Closed-form bounds for a benzenoid C₃₀H₁₈ hydrocarbon of seven rings in the Hubbard model

The molecule is C₃₀H₁₈, with the SMILES c1ccc2cc3cc4c(ccc5c6ccccc6c6ccccc6c45)cc3cc2c1. Its 30 carbons, numbered in that order, have one π orbital each, and the 36 bonds are 1–2–…–25, 26–27–28–29–30, 1–30, 4–29, 6–27, 8–25, 9–26, 12–25, 13–18 and 19–24. The Hamiltonian is H = −t Σ hᵢⱼ + U Σ nᵢ↑nᵢ↓, where hᵢⱼ = Σσ (c†ᵢσ cⱼσ + h.c.) hops along a bond. Here t = 1 and U = 2.4, so energies are in units of t.

We bracket E₀, the lowest energy of this finite lattice model with 30 π electrons, from the bond graph and its spectrum. Working figures are rounded, while bounds come from interval arithmetic.

Bounds are rounded outwards (lower ones down, upper ones up), and working figures to the nearest. Gaps and percentages come from the printed bounds, and a percentage after “at least” is rounded down.

The graph is bipartite, with the 15 atoms 1, 3, 5, 7, 9, 11, 13, 15, 17, 19, 21, 23, 25, 27 and 29 on one sublattice and 15 on the other, so by Lieb's theorem the ground state has spin 0. Its adjacency matrix A has no zero eigenvalues, and the eigenvalues are ±x, where y = x² solves y¹⁵ − 36y¹⁴ + 576y¹³ − … − 576 = 0. So x = 2.59062, 2.40716, 2.14340, 1.97113, 1.80219, 1.50559, 1.41421, 1.31759, 1.29185, 1.12849, 1, 0.88054, 0.72348, 0.66086 and 0.29355. Dropping the repulsion gives E₀ ≥ −2Σx ≥ −42.262.

At half filling the repulsion equals 1.2Σ(nᵢ − 1)². Give each atom all of its repulsion and half of each hop. Its d neighbours act as one orbital with hopping √d/2, so that star's lowest energy is 0.6 − √(0.36 + d). With 18 of degree 2 and 12 of degree 3, E₀ ≥ −18×0.9363 − 12×1.2331 = −31.6506.

Langer and Mattis's bound splits H − 18 by spin, into two copies of Tσ + 0.6Σsᵢ(nᵢσ − ½), where Tσ is one spin's hopping and sᵢ = 2nᵢ,−σ − 1 = ±1 is conserved. With s the diagonal matrix of those signs, each is at least −½tr√(A² + 0.36 − 0.6(As + sA)). Changing sign on one sublattice reverses only the last term, so by concavity it can be dropped:
E₀ ≥ 18 − tr√(A² + 0.36) ≈ 18 − 2(2.6592 + 2.4808 + 2.2258 + 2.0604 + 1.8994 + 1.6207 + 1.5362 + 1.4478 + 1.4244 + 1.2781 + 1.1662 + 1.0655 + 0.9399 + 0.8926 + 0.6680) = −28.7300, and the certified bound is E₀ ≥ −28.731.

For upper bounds, let the two spins fill the negative levels of −A with opposite staggered potentials ±Δ. At Δ = 0.4, with ω = √(x² + Δ²), each eigenvalue ±x contributes −x²/ω to the hopping energy and Δ/ω to the total staggered moment.

x | eigenvalues | ω | x²/ω | Δ/ω
2.59062 | 2 | 2.6213 | 2.5603 | 0.1526
2.40716 | 2 | 2.4402 | 2.3746 | 0.1639
2.14340 | 2 | 2.1804 | 2.1070 | 0.1835
1.97113 | 2 | 2.0113 | 1.9318 | 0.1989
1.80219 | 2 | 1.8460 | 1.7594 | 0.2167
1.50559 | 2 | 1.5578 | 1.4551 | 0.2568
1.41421 | 2 | 1.4697 | 1.3608 | 0.2722
1.31759 | 2 | 1.3770 | 1.2607 | 0.2905
1.29185 | 2 | 1.3524 | 1.2340 | 0.2958
1.12849 | 2 | 1.1973 | 1.0636 | 0.3341
1.00000 | 2 | 1.0770 | 0.9285 | 0.3714
0.88054 | 2 | 0.9671 | 0.8017 | 0.4136
0.72348 | 2 | 0.8267 | 0.6331 | 0.4839
0.66086 | 2 | 0.7725 | 0.5654 | 0.5178
0.29355 | 2 | 0.4962 | 0.1737 | 0.8061

The hopping energy is −40.4194, and the moment per atom is m = 0.33052. Each atom's double occupancy is (1 − mᵢ²)/4, and uneven moments only lower the total, so this spin-density wave's repulsion is at most 18(1 − m²) ≈ 16.0336, and E₀ ≤ −24.385. A self-consistent unrestricted determinant reaches −24.445, with |n↑ − n↓| = 0.48 (5, 28), 0.47 (26), 0.46 (7), 0.39 (3, 30), 0.38 (10), 0.36 (11), 0.35 (1, 2), 0.30 (23), 0.29 (14, 17, 20, 25), 0.28 (6, 21, 27), 0.27 (4, 8, 9, 12, 15, 16, 22, 29), 0.23 (19) and 0.22 (13, 18, 24) on the atoms in brackets.

The free determinant Φ can also be mixed with Σ(nᵢ↑ − ½)(nᵢ↓ − ½)Φ. Φ's bond orders pᵢⱼ = (sign A)ᵢⱼ run from 0.440 on 18–19 to 0.760 on 10–11. Before rounding, they have Σp⁴ = 4.983 over all pairs and Σp³ = 7.745 over bonds. By Wick's theorem the new state has norm² v = (30 + 2×4.983)/16 = 2.498, and lies (42.261 + 2×7.745)/(4v) = 5.780 above Φ. This two-state mixture has about −24.261 + 2.890 − √(2.890² + 5.76v), and gives E₀ ≤ −26.139.

With the two-state mixture, −28.731 ≤ E₀ ≤ −26.139, a gap of 9.9% of that state's binding energy from separate atoms. A matrix-product state of bond dimension 200 reaches −27.006, so at least 33% of that gap is on the upper side. Redoing the closed-form constructions at other U, with Δ retuned (to 0, the free determinant, for U ≤ 2), gives:

U | E₀ ≥ | ≤ spin-density wave | ≤ two-state mixture | gap to the best of these
0.5 | −38.736 | −38.511 | −38.617 | 0.31%
1 | −35.632 | −34.761 | −35.165 | 1.3%
2 | −30.472 | −27.261 | −28.654 | 6.3%
4 | −23.154 | −16.494 | −16.322 | 40%
8 | −15.071 | −8.786 | 7.659 | 72%
16 | −8.511 | −4.472 | 55.177 | 90%